# Aronszajn's intermediate Hamiltonians, which keep a few squares of a positive perturbation: one Si–C σ bond and one Si–H σ bond of silirane with its Si–H9 bond stretched to 2.00 Å

Silirane (C₂H₆Si, SMILES C1C[SiH2]1, with its heavy atoms numbered from the left), with its Si–H9 bond stretched from 1.45 to 2.00 Å. Bond lengths in Å: C2–Si 1.88. We keep 4 electrons in 4 localized RHF/cc-pVDZ orbitals, and freeze the other 28. Filled in the mean field: 1 = σ(C2–Si), 2 = σ(Si–H9). Empty: 3 = σ*(Si–H9), 4 = σ*(C2–Si). The exchange integrals (pq|pq) listed below are rounded up, to keep the repulsion positive.

H = Σ h_pq E_pq + ½ Σ (pq|rs) (E_pq E_rs − δ_qr E_ps), where E_pq = a†_p↑ a_q↑ + a†_p↓ a_q↓. It is defined by these rounded integrals, in millihartree, with h_pq = h_qp and (pq|rs) = (qp|rs) = (rs|pq). Any others are zero.
h11 = −1536, h22 = −1397, h33 = −1067, h44 = −950, h12 = −52, h13 = −27, h14 = 10, h23 = −38, h24 = 46, h34 = 70
(11|11) = 552, (11|22) = 234, (11|33) = 266, (11|44) = 453, (22|22) = 485, (22|33) = 441, (22|44) = 257, (33|33) = 437, (33|44) = 282, (44|44) = 421
(12|12) = 6, (13|13) = 13, (14|14) = 107, (23|23) = 123, (24|24) = 15, (34|34) = 20
(11|12) = 7, (11|13) = −15, (11|14) = 65, (11|23) = 51, (11|24) = −31, (11|34) = −29, (22|12) = 3, (22|13) = 26, (22|14) = −40, (22|23) = −58, (22|24) = 5, (22|34) = −4, (33|12) = 4, (33|13) = 21, (33|14) = −40, (33|23) = −46, (33|24) = 1, (33|34) = −2, (44|12) = 5, (44|13) = −10, (44|14) = 45, (44|23) = 54, (44|24) = −17, (44|34) = −16
(12|13) = 6, (12|14) = −11, (12|23) = 11, (12|24) = −6, (12|34) = −7, (13|14) = −17, (13|23) = −3, (13|24) = −5, (13|34) = −8, (14|23) = −13, (14|24) = −4, (14|34) = −9, (23|24) = −4, (24|34) = 15

Proved bounds are rounded outwards, and the gaps between them come from the printed numbers. Means, estimates and other approximate numbers below are rounded one at a time, so a list of them can miss its exact total in the last digit, and one that shows as zero may just be small.

Let E be the lowest energy of 4 electrons in a singlet. The plan is to write H = B + V, where B's spectrum is known and V is positive, and then to keep just enough of V. We use the whole space to decide what to keep. But the proof needs V's action on only a few states, so it also works when there are infinitely many, provided that B has only finitely many levels, and no continuum, below E. Write n1 = E_11, T12 = E_12 + E_21 and so on.

## A trial state

H is small enough to diagonalize numerically, so we use the ground state and its energy to choose a short trial state, allowing up to nine configurations and 30 determinants in all. For an upper bound, mix these configurations, where |02↑↓⟩ means a†_2↑ a†_2↓ a†_3↑ a†_4↓ acting on the vacuum, and so on:
φ1 = |2200⟩
φ2 = |2020⟩
φ3 = |0202⟩
φ4 = |02↑↓⟩ − |02↓↑⟩
φ5 = |0022⟩
φ6 = |↑↑↓↓⟩ − 2|↑↓↑↓⟩ + |↑↓↓↑⟩ + |↓↑↑↓⟩ − 2|↓↑↓↑⟩ + |↓↓↑↑⟩
φ7 = |↑↓20⟩ − |↓↑20⟩
φ8 = |0220⟩
φ9 = |20↑↓⟩ − |20↓↑⟩
The determinant |2200⟩ has the energy −2·1536 − 2·1397 + 552 + 485 + 4·234 − 2·6 = −3905. By the Slater–Condon rules, the lower triangle of ⟨φi|H + 3905|φj⟩ is
φ1: 0
φ2: 123, 726
φ3: 107, 0, 1115
φ4: −34, 0, 100, 2278
φ5: 0, 107, 123, 8, 1817
φ6: −78, −36, −36, 222, −78, 11856
φ7: 6, −68, 0, −2, −8, −234, 1586
φ8: 13, 6, 20, 128, 15, 42, −76, 1417
φ9: −8, 54, 0, 12, 34, 192, −18, 0, 1976
Take ψ = 200 φ1 − 33 φ2 − 19 φ3 + 4 φ4 + 3 φ5 + φ6 − 2 φ7 − 2 φ8 + φ9. Then ⟨ψ|H + 3905|ψ⟩ = −1325602 and ⟨ψ|ψ⟩ = 41517, so E ≤ −3905 − 1325602/41517 ≤ −3936.9.

## Choosing the solvable part

Taking V to be the whole repulsion would leave a lowest energy of about −5889, which is far too low. So put only the repulsion of the density's fluctuation into V. That is ½ Σ (pq|rs) δE_pq δE_rs, with each δE measured from its mean in φ1, and an exact Cholesky factorization shows that it is a sum of squares. What it leaves of H is
−3010 − 303 n1 − 273.5 n2 + 50.5 n3 + 188.5 n4 − 33.5 T12 − 9 T13 + 12 T14 − 10.5 T23 + 5.5 T24 + 23.5 T34
Squaring a_p ± a_q and its adjoint bounds each ±T_pq by n_p + n_q, by 4 − n_p − n_q, and so by 2. Use the first if φ1 has fewer than two electrons in p and q, the second if it has more, and otherwise 2. Putting those squares into V too leaves
B = −3218 − 269.5 n1 − 240 n2 + 27 n3 + 165 n4

From here on, measure energies from −3905, so that the upper bound from ψ is −31.9. With the occupations written in a row, the lowest of B's 20 singlet levels are
−332 for 2200, −65 for 2110, −35.5 for 1210, 73 for 2101, 102.5 for 1201, 202 for 2020
Each square that we keep will have rank one, so adding it to B can lift only one level past a given energy. So a tight bound needs a square for each level of B below E. If no level lies between E and the energy of ψ, that is three squares.

## Keeping one square

Since V = H − B is positive, the Cauchy–Schwarz inequality gives V ≥ V|ψ⟩⟨ψ|V/⟨ψ|V|ψ⟩. More generally, for several states u,
V ≥ Σ V|u_j⟩ (S⁻¹)_jk ⟨u_k|V, with S_jk = ⟨u_j|V|u_k⟩,
because the difference is (1 − R)† V (1 − R), for R = Σ |u_j⟩ (S⁻¹)_jk ⟨u_k|V. Call B plus the right-hand side H′. It acts on each u just as H does, so it is best to start with a good trial state.
For the normalized ψ, V has a mean of about 277, and Vψ has a length of about 304, with 94% of its weight on 2200, 3.2% on 0202 and 1.6% on 2020, leaving out any smaller parts.

The lowest levels of H′ are now about −65.2, −36.8 and −31.1. In its lowest state, the part of V that has been left out has a mean of about 528.0.

## The second square

Let w be the lowest state of H′, normalized, and V′ the part of V that is left out. Adding a state χ to the u raises the energy of w by ⟨χ|V′|w⟩²/⟨χ|V′|χ⟩, but the lowest level can't rise past the present second one. For each new square, we evaluate that formula for every configuration of up to six determinants that the u don't already span. The leading candidates are those in the top three, either by that formula or by their weight in w. Here are the leading candidates out of 20 configurations, with computed values.

|2200⟩: weight 0.006 in w, raises its energy by 0.5, new lowest level −65.0
|2↑↓0⟩ − |2↓↑0⟩: weight 0.994 in w, raises its energy by 528.0, new lowest level −36.8
|2020⟩: weight 0.000 in w, raises its energy by 0.7, new lowest level −65.0
|↑2↓0⟩ − |↓2↑0⟩: weight 0.000 in w, raises its energy by 2.3, new lowest level −65.1
|0↑↓2⟩ − |0↓↑2⟩: weight 0.000 in w, raises its energy by 14.9, new lowest level −57.4

Take χ1 = |2↑↓0⟩ − |2↓↑0⟩. For the normalized χ1, V has a mean of about 531, and Vχ1 has a length of about 545, with 95% of its weight on 2110 and 3.9% on 0112, leaving out any smaller parts.

The lowest levels of H′ are now about −36.8, −31.4 and 72.7. In its lowest state, the part of V that has been left out has a mean of about 406.5.

## The third square

|2200⟩: weight 0.219 in w, raises its energy by 0.1, new lowest level −36.8
|2020⟩: weight 0.006 in w, raises its energy by 0.3, new lowest level −36.7
|↑2↓0⟩ − |↓2↑0⟩: weight 0.770 in w, raises its energy by 406.2, new lowest level −32.7
|↑↓20⟩ − |↓↑20⟩: weight 0.000 in w, raises its energy by 14.3, new lowest level −33.9
|02↑↓⟩ − |02↓↑⟩: weight 0.000 in w, raises its energy by 13.9, new lowest level −33.6

Take χ2 = |↑2↓0⟩ − |↓2↑0⟩. For the normalized χ2, V has a mean of about 529, and Vχ2 has a length of about 556, with 90% of its weight on 1210, 4.1% on 0211 and 3.4% on 1120, leaving out any smaller parts.

The lowest levels of H′ are now about −32.7, 72.7 and 101.9. In its lowest state, the part of V that has been left out has a mean of about 1.3.
The lowest level is now within about 12% of the upper bound, which is our rule for stopping.

## Proving the bound

Completing squares in two different orders shows that the number of levels of H′ below L is the number of levels of B below L, less the number of negative eigenvalues of the Weinstein–Aronszajn matrix
W_jk = S_jk + ⟨u_j|V (B − L)⁻¹ V|u_k⟩.
Take L = −32.7, which has three levels of B below it. With the states as written, and not normalized, the lower triangle of W is about
ψ: −99129
χ1: 20384, −17077
χ2: 133004, −13073, −198342
Gaussian elimination in exact arithmetic, on the unrounded matrix, gives pivots of about −99129, −12886 and −4067, of which three are negative. So H′ has no level below L, and E ≥ −3905 − 32.7 = −3937.7.

## Result

So −3937.7 ≤ E ≤ −3936.9 is proved for this Hamiltonian. The window is 0.8 millihartree wide, against the 31.9 by which the upper bound lies below the mean-field determinant. Diagonalizing in floating point gives E ≈ −3937.2, which isn't part of the proof.

# The same method for one S–O σ bond and three lone pairs of the molecule H₂OS₂ (SMILES SOS)

The molecule H₂OS₂ (SMILES SOS, with its heavy atoms numbered from the left). Bond lengths in Å: O–S3 1.67. We keep 8 electrons in 5 localized RHF/cc-pVDZ orbitals, and freeze the other 34. Filled in the mean field: 1 = σ(O–S3), 2 = sp(O), 3 = p(O), 4 = p(S3). Empty: 5 = σ*(O–S3). The exchange integrals (pq|pq) listed below are rounded up, to keep the repulsion positive.

H = Σ h_pq E_pq + ½ Σ (pq|rs) (E_pq E_rs − δ_qr E_ps), where E_pq = a†_p↑ a_q↑ + a†_p↓ a_q↓. It is defined by these rounded integrals, in millihartree, with h_pq = h_qp and (pq|rs) = (qp|rs) = (rs|pq). Any others are zero.
h11 = −4682, h22 = −4702, h33 = −4352, h44 = −2663, h55 = −3301, h12 = −356, h14 = 16, h15 = −679, h24 = 75, h25 = −66, h34 = 2, h35 = −29, h45 = −1
(11|11) = 755, (11|22) = 572, (11|33) = 615, (11|44) = 367, (11|55) = 562, (22|22) = 904, (22|33) = 709, (22|44) = 261, (22|55) = 460, (33|33) = 748, (33|44) = 274, (33|55) = 471, (44|44) = 475, (44|55) = 394, (55|55) = 503
(12|12) = 34, (13|13) = 54, (14|14) = 13, (15|15) = 146, (23|23) = 95, (24|24) = 2, (25|25) = 34, (34|34) = 1, (35|35) = 20, (45|45) = 23
(11|12) = 45, (11|14) = 2, (11|15) = 133, (11|24) = −11, (11|25) = 39, (11|35) = 5, (11|45) = −3, (22|12) = 19, (22|13) = 1, (22|14) = −10, (22|15) = 178, (22|24) = 2, (22|25) = −26, (22|35) = 8, (22|45) = 2, (33|12) = 30, (33|13) = 1, (33|14) = −1, (33|15) = 176, (33|24) = −2, (33|25) = −1, (33|35) = 8, (33|45) = −1, (44|12) = 6, (44|13) = −1, (44|14) = −2, (44|15) = −62, (44|24) = −1, (44|25) = 26, (44|35) = −1, (44|45) = 1, (55|12) = 23, (55|13) = 3, (55|14) = −1, (55|15) = 48, (55|23) = 1, (55|24) = −4, (55|25) = 28, (55|35) = 2, (55|45) = −1
(12|14) = −6, (12|15) = 20, (12|24) = −2, (12|25) = 28, (12|45) = 5, (13|15) = 1, (13|23) = 38, (13|25) = 1, (13|35) = 25, (14|24) = −1, (14|45) = −15, (15|25) = −3, (15|35) = 5, (15|45) = −1, (23|25) = 2, (23|35) = 14, (24|25) = −3, (24|45) = 2

Let E be the lowest energy of 8 electrons in a singlet.

## A trial state

H is small enough to diagonalize numerically, so we use the ground state and its energy to choose a short trial state, allowing up to nine configurations and 30 determinants in all. For an upper bound, mix these configurations, where |↑↓222⟩ means a†_1↑ a†_2↓ a†_3↑ a†_3↓ a†_4↑ a†_4↓ a†_5↑ a†_5↓ acting on the vacuum, and so on:
φ1 = |22220⟩
φ2 = |02222⟩
φ3 = |↑↓222⟩ − |↓↑222⟩
φ4 = |20222⟩
φ5 = |22202⟩
φ6 = |22022⟩
The determinant |22220⟩ has the energy −2·4682 − 2·4702 − 2·4352 − 2·2663 + 755 + 904 + 748 + 475 + 4·572 + 4·615 + 4·367 + 4·709 + 4·261 + 4·274 − 2·34 − 2·54 − 2·13 − 2·95 − 2·2 − 2·1 = −19122. By the Slater–Condon rules, the lower triangle of ⟨φi|H + 19122|φj⟩ is
φ1: 0
φ2: 146, 1642
φ3: 6, −506, 3020
φ4: 34, 34, −454, 1825
φ5: 23, 13, 2, 2, 748
φ6: 20, 54, −76, 95, 1, 1023
Take ψ = 100 φ1 − 9 φ2 − 2 φ3 − 2 φ4 − 3 φ5 − φ6. Then ⟨ψ|H + 19122|ψ⟩ = −155283 and ⟨ψ|ψ⟩ = 10103, so E ≤ −19122 − 155283/10103 ≤ −19137.3.

## Choosing the solvable part

Taking V to be the whole repulsion would leave a lowest energy of about −34080, which is far too low. So put only the repulsion of the density's fluctuation into V. That is ½ Σ (pq|rs) δE_pq δE_rs, with each δE measured from its mean in φ1, and an exact Cholesky factorization shows that it is a sum of squares. What it leaves of H is
−16956 − 565 n1 − 344.5 n2 − 119 n3 − 166 n4 + 110 n5 − 205 T12 − T13 − 4.5 T14 + 61.5 T15 + 53.5 T24 − 9 T25 + 2 T34 + 4.5 T35 − 1.5 T45
Squaring a_p ± a_q and its adjoint bounds each ±T_pq by n_p + n_q, by 4 − n_p − n_q, and so by 2. Use the first if φ1 has fewer than two electrons in p and q, the second if it has more, and otherwise 2. Putting those squares into V too leaves
B = −18173 − 354.5 n1 − 86 n2 − 116 n3 − 106 n4 + 110 n5

From here on, measure energies from −19122, so that the upper bound from ψ is −15.3. With the occupations written in a row, the lowest of B's 15 singlet levels are
−376 for 22220, −180 for 21221, −160 for 22211, −150 for 22121, 16 for 20222, 36 for 21212, 46 for 21122
Each square that we keep will have rank one, so adding it to B can lift only one level past a given energy. So a tight bound needs a square for each level of B below E. If no level lies between E and the energy of ψ, that is four squares.

## Keeping one square

For the normalized ψ, V has a mean of about 352, and Vψ has a length of about 364, with 97% of its weight on 22220 and 2.4% on 02222, leaving out any smaller parts.

The lowest levels of H′ are now about −180.0, −160.0 and −150.0. In its lowest state, the part of V that has been left out has a mean of about 882.5.

## The second square

Here are the leading candidates out of 15 configurations, with computed values.

|22220⟩: weight 0.000 in w, raises its energy by 1.2, new lowest level −179.6
|2↑22↓⟩ − |2↓22↑⟩: weight 1.000 in w, raises its energy by 882.5, new lowest level −160.1
|↑222↓⟩ − |↓222↑⟩: weight 0.000 in w, raises its energy by 63.9, new lowest level −165.0
|↑↓222⟩ − |↓↑222⟩: weight 0.000 in w, raises its energy by 20.4, new lowest level −175.3
|02222⟩: weight 0.000 in w, raises its energy by 0.7, new lowest level −179.8

Take χ1 = |2↑22↓⟩ − |2↓22↑⟩. For the normalized χ1, V has a mean of about 883, and Vχ1 has a length of about 931, with 90% of its weight on 21221, 6.0% on 12221 and 2.9% on 11222, leaving out any smaller parts.

The lowest levels of H′ are now about −160.1, −150.0 and −17.8. In its lowest state, the part of V that has been left out has a mean of about 457.1.

## The third square

|22220⟩: weight 0.000 in w, raises its energy by 0.0, new lowest level −160.1
|222↑↓⟩ − |222↓↑⟩: weight 0.996 in w, raises its energy by 457.1, new lowest level −150.0
|↑222↓⟩ − |↓222↑⟩: weight 0.000 in w, raises its energy by 0.3, new lowest level −160.0
|↑22↓2⟩ − |↓22↑2⟩: weight 0.000 in w, raises its energy by 23.6, new lowest level −151.7

Take χ2 = |222↑↓⟩ − |222↓↑⟩. For the normalized χ2, V has a mean of about 462, and Vχ2 has a length of about 481, with 92% of its weight on 22211 and 6.7% on 12212, leaving out any smaller parts.

The lowest levels of H′ are now about −150.0, −17.8 and 13.8. In its lowest state, the part of V that has been left out has a mean of about 527.0.

## The fourth square

|22220⟩: weight 0.000 in w, raises its energy by 0.0, new lowest level −150.0
|22↑2↓⟩ − |22↓2↑⟩: weight 1.000 in w, raises its energy by 527.0, new lowest level −17.8
|2↑↓22⟩ − |2↓↑22⟩: weight 0.000 in w, raises its energy by 0.2, new lowest level −150.0
|↑2↓22⟩ − |↓2↑22⟩: weight 0.000 in w, raises its energy by 25.0, new lowest level −142.8
|02222⟩: weight 0.000 in w, raises its energy by 0.0, new lowest level −150.0

Take χ3 = |22↑2↓⟩ − |22↓2↑⟩. For the normalized χ3, V has a mean of about 527, and Vχ3 has a length of about 549, with 92% of its weight on 22121 and 7.8% on 12122, leaving out any smaller parts.

The lowest levels of H′ are now about −17.8, 13.8 and 36.3. In its lowest state, the part of V that has been left out has a mean of about 31.5.

## The fifth square

|22220⟩: weight 0.950 in w, raises its energy by 0.4, new lowest level −17.8
|2↑2↓2⟩ − |2↓2↑2⟩: weight 0.005 in w, raises its energy by 3.1, new lowest level −17.6
|20222⟩: weight 0.013 in w, raises its energy by 14.1, new lowest level −17.6
|↑222↓⟩ − |↓222↑⟩: weight 0.016 in w, raises its energy by 9.7, new lowest level −16.8

Take χ4 = |↑222↓⟩ − |↓222↑⟩. For the normalized χ4, V has a mean of about 812, and Vχ4 has a length of about 854, with 90% of its weight on 12221, 7.1% on 21221 and 2.0% on 02222, leaving out any smaller parts.

The lowest levels of H′ are now about −16.8, 13.8 and 36.3. In its lowest state, the part of V that has been left out has a mean of about 27.8.
The lowest level is now within about 12% of the upper bound, which is our rule for stopping.

## Proving the bound

Take L = −16.8, which has four levels of B below it. With the states as written, and not normalized, the lower triangle of W is about
ψ: 4312
χ1: 6120, −6304
χ2: 345, 823, −1991
χ3: −614, 29.1, 23.6, −2965
χ4: 11144, 1379, 166, 77.2, 13686
Gaussian elimination in exact arithmetic, on the unrounded matrix, gives pivots of about 4312, −14989, −2011, −2994 and −478, of which four are negative. So H′ has no level below L, and E ≥ −19122 − 16.8 = −19138.8.

## Result

So −19138.8 ≤ E ≤ −19137.3 is proved for this Hamiltonian. The window is 1.5 millihartree wide, against the 15.3 by which the upper bound lies below the mean-field determinant. Diagonalizing in floating point gives E ≈ −19137.7, which isn't part of the proof.

# The same method for 6 electrons in 6 orbitals of cyclopentadienone with its O–C2 bond stretched to 1.40 Å

Cyclopentadienone (C₅H₄O, SMILES O=C1C=CC=C1, with its heavy atoms numbered from the left), with its O–C2 bond stretched from 1.20 to 1.40 Å. Bond lengths in Å: C5–C6 1.33; C2–C6 1.50. We keep 6 electrons in 6 localized RHF/6-31G orbitals, and freeze the other 36. Filled in the mean field: 1 = σ(O–C2), 2 = σ(C2–C6), 3 = π(C5–C6). Empty: 4 = π*(C5–C6), 5 = σ*(C2–C6), 6 = σ*(O–C2). The exchange integrals (pq|pq) listed below are rounded up, to keep the repulsion positive.

H = Σ h_pq E_pq + ½ Σ (pq|rs) (E_pq E_rs − δ_qr E_ps), where E_pq = a†_p↑ a_q↑ + a†_p↓ a_q↓. It is defined by these rounded integrals, in units of 5 millihartree, with h_pq = h_qp and (pq|rs) = (qp|rs) = (rs|pq). Any others are zero.
h11 = −591, h22 = −606, h33 = −409, h44 = −345, h55 = −410, h66 = −386, h12 = −20, h15 = −10, h16 = 33, h25 = −15, h26 = 2, h34 = 53, h56 = 16
(11|11) = 158, (11|22) = 78, (11|33) = 43, (11|44) = 43, (11|55) = 80, (11|66) = 142, (22|22) = 141, (22|33) = 77, (22|44) = 76, (22|55) = 128, (22|66) = 83, (33|33) = 88, (33|44) = 91, (33|55) = 77, (33|66) = 45, (44|44) = 99, (44|55) = 78, (44|66) = 44, (55|55) = 127, (55|66) = 85, (66|66) = 138
(12|12) = 3, (15|15) = 4, (16|16) = 39, (23|23) = 5, (24|24) = 4, (25|25) = 31, (26|26) = 5, (34|34) = 27, (35|35) = 3, (45|45) = 4, (56|56) = 5
(11|12) = 2, (11|15) = −3, (11|16) = 13, (11|25) = 19, (11|26) = −7, (11|34) = −7, (11|56) = −1, (22|12) = 1, (22|15) = 5, (22|16) = −18, (22|25) = 3, (22|26) = 3, (22|34) = −21, (22|56) = −2, (33|12) = −1, (33|15) = 3, (33|16) = −6, (33|25) = −13, (33|26) = 3, (33|34) = −2, (33|56) = −1, (44|12) = −1, (44|15) = 3, (44|16) = −5, (44|25) = −16, (44|26) = 3, (44|34) = 2, (44|56) = −1, (55|12) = 1, (55|15) = 4, (55|16) = −18, (55|26) = 3, (55|34) = −21, (66|12) = 2, (66|15) = −3, (66|16) = 9, (66|25) = 21, (66|26) = −5, (66|34) = −7
(12|15) = 2, (12|16) = −3, (12|25) = 3, (12|26) = −3, (12|56) = −2, (15|16) = −2, (15|25) = −1, (15|26) = −2, (15|34) = −2, (15|56) = −3, (16|25) = −8, (16|26) = −2, (16|34) = 1, (16|56) = −2, (23|24) = −4, (23|35) = −3, (23|45) = 3, (24|35) = 3, (24|45) = −3, (25|26) = −2, (25|34) = 8, (25|56) = 2, (26|56) = 4, (34|56) = 1, (35|45) = −3

Let E be the lowest energy of 6 electrons in a singlet.

## A trial state

H is small enough to diagonalize numerically, so we use the ground state and its energy to choose a short trial state, allowing up to nine configurations and 30 determinants in all. For an upper bound, mix these configurations, where |2↑↓↑↓0⟩ means a†_1↑ a†_1↓ a†_2↑ a†_3↓ a†_4↑ a†_5↓ acting on the vacuum, and so on:
φ1 = |222000⟩
φ2 = |220200⟩
φ3 = |022002⟩
φ4 = |202020⟩
φ5 = |2↑↑↓↓0⟩ − 2|2↑↓↑↓0⟩ + |2↑↓↓↑0⟩ + |2↓↑↑↓0⟩ − 2|2↓↑↓↑0⟩ + |2↓↓↑↑0⟩
φ6 = |↑↑20↓↓⟩ − 2|↑↓20↑↓⟩ + |↑↓20↓↑⟩ + |↓↑20↑↓⟩ − 2|↓↑20↓↑⟩ + |↓↓20↑↑⟩
φ7 = |020202⟩
φ8 = |200220⟩
φ9 = |002022⟩
The determinant |222000⟩ has the energy −2·591 − 2·606 − 2·409 + 158 + 141 + 88 + 4·78 + 4·43 + 4·77 − 2·3 − 2·5 = −2049. By the Slater–Condon rules, the lower triangle of ⟨φi|H + 2049|φj⟩ is
φ1: 0
φ2: 27, 137
φ3: 39, 0, 414
φ4: 31, 0, 0, 388
φ5: 48, 30, 0, 30, 3474
φ6: −48, 0, −36, −36, 18, 5136
φ7: 0, 39, 27, 0, 0, 0, 547
φ8: 0, 31, 0, 27, 48, 0, 0, 529
φ9: 0, 0, 31, 39, 0, −48, 0, 0, 804
Take ψ = 500 φ1 − 93 φ2 − 46 φ3 − 39 φ4 − 6 φ5 + 4 φ6 + 9 φ7 + 8 φ8 + 4 φ9. Then ⟨ψ|H + 2049|ψ⟩ = −3153850 and ⟨ψ|ψ⟩ = 263071, so E ≤ −2049 − 3153850/263071 ≤ −2060.98.

## Choosing the solvable part

Taking V to be the whole repulsion would leave a lowest energy of about −3286, which is far too low. So put only the repulsion of the density's fluctuation into V. That is ½ Σ (pq|rs) δE_pq δE_rs, with each δE measured from its mean in φ1, and an exact Cholesky factorization shows that it is a sum of squares. What it leaves of H is
−1566 − 135 n1 − 108.5 n2 − 54.5 n3 + 8 n4 + 73 n5 + 60.5 n6 − 16 T12 − T15 + 3 T16 + 1.5 T25 + 1.5 T26 − 3.5 T34 + 10 T56
Squaring a_p ± a_q and its adjoint bounds each ±T_pq by n_p + n_q, by 4 − n_p − n_q, and so by 2. Use the first if φ1 has fewer than two electrons in p and q, the second if it has more, and otherwise 2. Putting those squares into V too leaves
B = −1651 − 119 n1 − 92.5 n2 − 54.5 n3 + 8 n4 + 63 n5 + 50.5 n6

From here on, measure energies from −2049, so that the upper bound from ψ is −11.98. With the occupations written in a row, the lowest of B's 175 singlet levels are
−134 for 222000, −71.5 for 221100, −33.5 for 212100, −29 for 221001, −16.5 for 221010, −9 for 220200, −7 for 122100, 9 for 212001
Each square that we keep will have rank one, so adding it to B can lift only one level past a given energy. So a tight bound needs a square for each level of B below E. If no level lies between E and the energy of ψ, that is five squares.

## Keeping one square

For the normalized ψ, V has a mean of about 112.5, and Vψ has a length of about 122.5, with 94% of its weight on 222000 and 2.6% on 022002, leaving out any smaller parts.

The lowest levels of H′ are now about −71.54, −33.50 and −29.00. In its lowest state, the part of V that has been left out has a mean of about 164.30.

## The second square

Here are the leading candidates out of 170 configurations, with computed values.

|222000⟩: weight 0.001 in w, raises its energy by 0.12, new lowest level −71.50
|22↑↓00⟩ − |22↓↑00⟩: weight 0.999 in w, raises its energy by 164.29, new lowest level −33.50
|20↑↓20⟩ − |20↓↑20⟩: weight 0.000 in w, raises its energy by 3.94, new lowest level −69.39
|022002⟩: weight 0.000 in w, raises its energy by 0.00, new lowest level −71.54
|02↑↓02⟩ − |02↓↑02⟩: weight 0.000 in w, raises its energy by 6.40, new lowest level −67.85

Take χ1 = |22↑↓00⟩ − |22↓↑00⟩. For the normalized χ1, V has a mean of about 164.5, and Vχ1 has a length of about 174.0, with 89% of its weight on 221100, 5.0% on 021102 and 3.2% on 201120, leaving out any smaller parts.

The lowest levels of H′ are now about −33.50, −29.00 and −16.50. In its lowest state, the part of V that has been left out has a mean of about 172.50.

## The third square

|222000⟩: weight 0.000 in w, raises its energy by 0.00, new lowest level −33.50
|22↑0↓0⟩ − |22↓0↑0⟩: weight 0.000 in w, raises its energy by 0.06, new lowest level −33.49
|2↑2↓00⟩ − |2↓2↑00⟩: weight 1.000 in w, raises its energy by 172.50, new lowest level −29.00
|2↑↓200⟩ − |2↓↑200⟩: weight 0.000 in w, raises its energy by 3.63, new lowest level −32.61
|0↑2↓02⟩ − |0↓2↑02⟩: weight 0.000 in w, raises its energy by 6.30, new lowest level −29.89

Take χ2 = |2↑2↓00⟩ − |2↓2↑00⟩. For the normalized χ2, V has a mean of about 172.5, and Vχ2 has a length of about 182.6, with 89% of its weight on 212100, 4.6% on 012102 and 2.0% on 211200, leaving out any smaller parts.

The lowest levels of H′ are now about −29.00, −16.51 and −13.15. In its lowest state, the part of V that has been left out has a mean of about 180.00.

## The fourth square

|222000⟩: weight 0.000 in w, raises its energy by 0.00, new lowest level −29.00
|22↑0↓0⟩ − |22↓0↑0⟩: weight 0.000 in w, raises its energy by 1.10, new lowest level −28.92
|22↑00↓⟩ − |22↓00↑⟩: weight 1.000 in w, raises its energy by 180.00, new lowest level −16.58
|2↑↓0↑↓⟩ − |2↑↓0↓↑⟩ − |2↓↑0↑↓⟩ + |2↓↑0↓↑⟩: weight 0.000 in w, raises its energy by 4.14, new lowest level −27.30
2|2↑↑0↓↓⟩ − |2↑↓0↑↓⟩ − |2↑↓0↓↑⟩ − |2↓↑0↑↓⟩ − |2↓↑0↓↑⟩ + 2|2↓↓0↑↑⟩: weight 0.000 in w, raises its energy by 5.07, new lowest level −27.03

Take χ3 = |22↑00↓⟩ − |22↓00↑⟩. For the normalized χ3, V has a mean of about 180.0, and Vχ3 has a length of about 190.5, with 89% of its weight on 221001, 5.7% on 211011 and 2.6% on 201021, leaving out any smaller parts.

The lowest levels of H′ are now about −16.58, −13.15 and −8.92. In its lowest state, the part of V that has been left out has a mean of about 151.49.

## The fifth square

|22↑0↓0⟩ − |22↓0↑0⟩: weight 0.993 in w, raises its energy by 151.49, new lowest level −13.15
|220↑↓0⟩ − |220↓↑0⟩: weight 0.000 in w, raises its energy by 3.40, new lowest level −15.63
2|2↑↑0↓↓⟩ − |2↑↓0↑↓⟩ − |2↑↓0↓↑⟩ − |2↓↑0↑↓⟩ − |2↓↑0↓↑⟩ + 2|2↓↓0↑↑⟩: weight 0.000 in w, raises its energy by 0.00, new lowest level −16.58
|↑22↓00⟩ − |↓22↑00⟩: weight 0.000 in w, raises its energy by 0.00, new lowest level −16.58
|02↑0↓2⟩ − |02↓0↑2⟩: weight 0.000 in w, raises its energy by 6.43, new lowest level −13.15

Take χ4 = |22↑0↓0⟩ − |22↓0↑0⟩. For the normalized χ4, V has a mean of about 153.5, and Vχ4 has a length of about 162.8, with 89% of its weight on 221010, 5.7% on 021012 and 2.0% on 220110, leaving out any smaller parts.

The lowest levels of H′ are now about −13.15, −8.92 and −7.43. In its lowest state, the part of V that has been left out has a mean of about 2.81.
The lowest level is now within about 12% of the upper bound, which is our rule for stopping.

## Proving the bound

Take L = −13.15, which has five levels of B below it. With the states as written, and not normalized, the lower triangle of W is about
ψ: −44750
χ1: 4912, −555
χ2: 0, 0, −2400
χ3: 0, 0, −23.3, −3784
χ4: 0, 0, −328, −1459, −13747
Gaussian elimination in exact arithmetic, on the unrounded matrix, gives pivots of about −44750, −16, −2400, −3784 and −13142, of which five are negative. So H′ has no level below L, and E ≥ −2049 − 13.15 = −2062.15.

## Result

So −2062.15 ≤ E ≤ −2060.98 is proved for this Hamiltonian. The window is 1.17 wide (about 5.9 millihartree), against the 11.98 by which the upper bound lies below the mean-field determinant. Diagonalizing in floating point gives E ≈ −2061.43, which isn't part of the proof.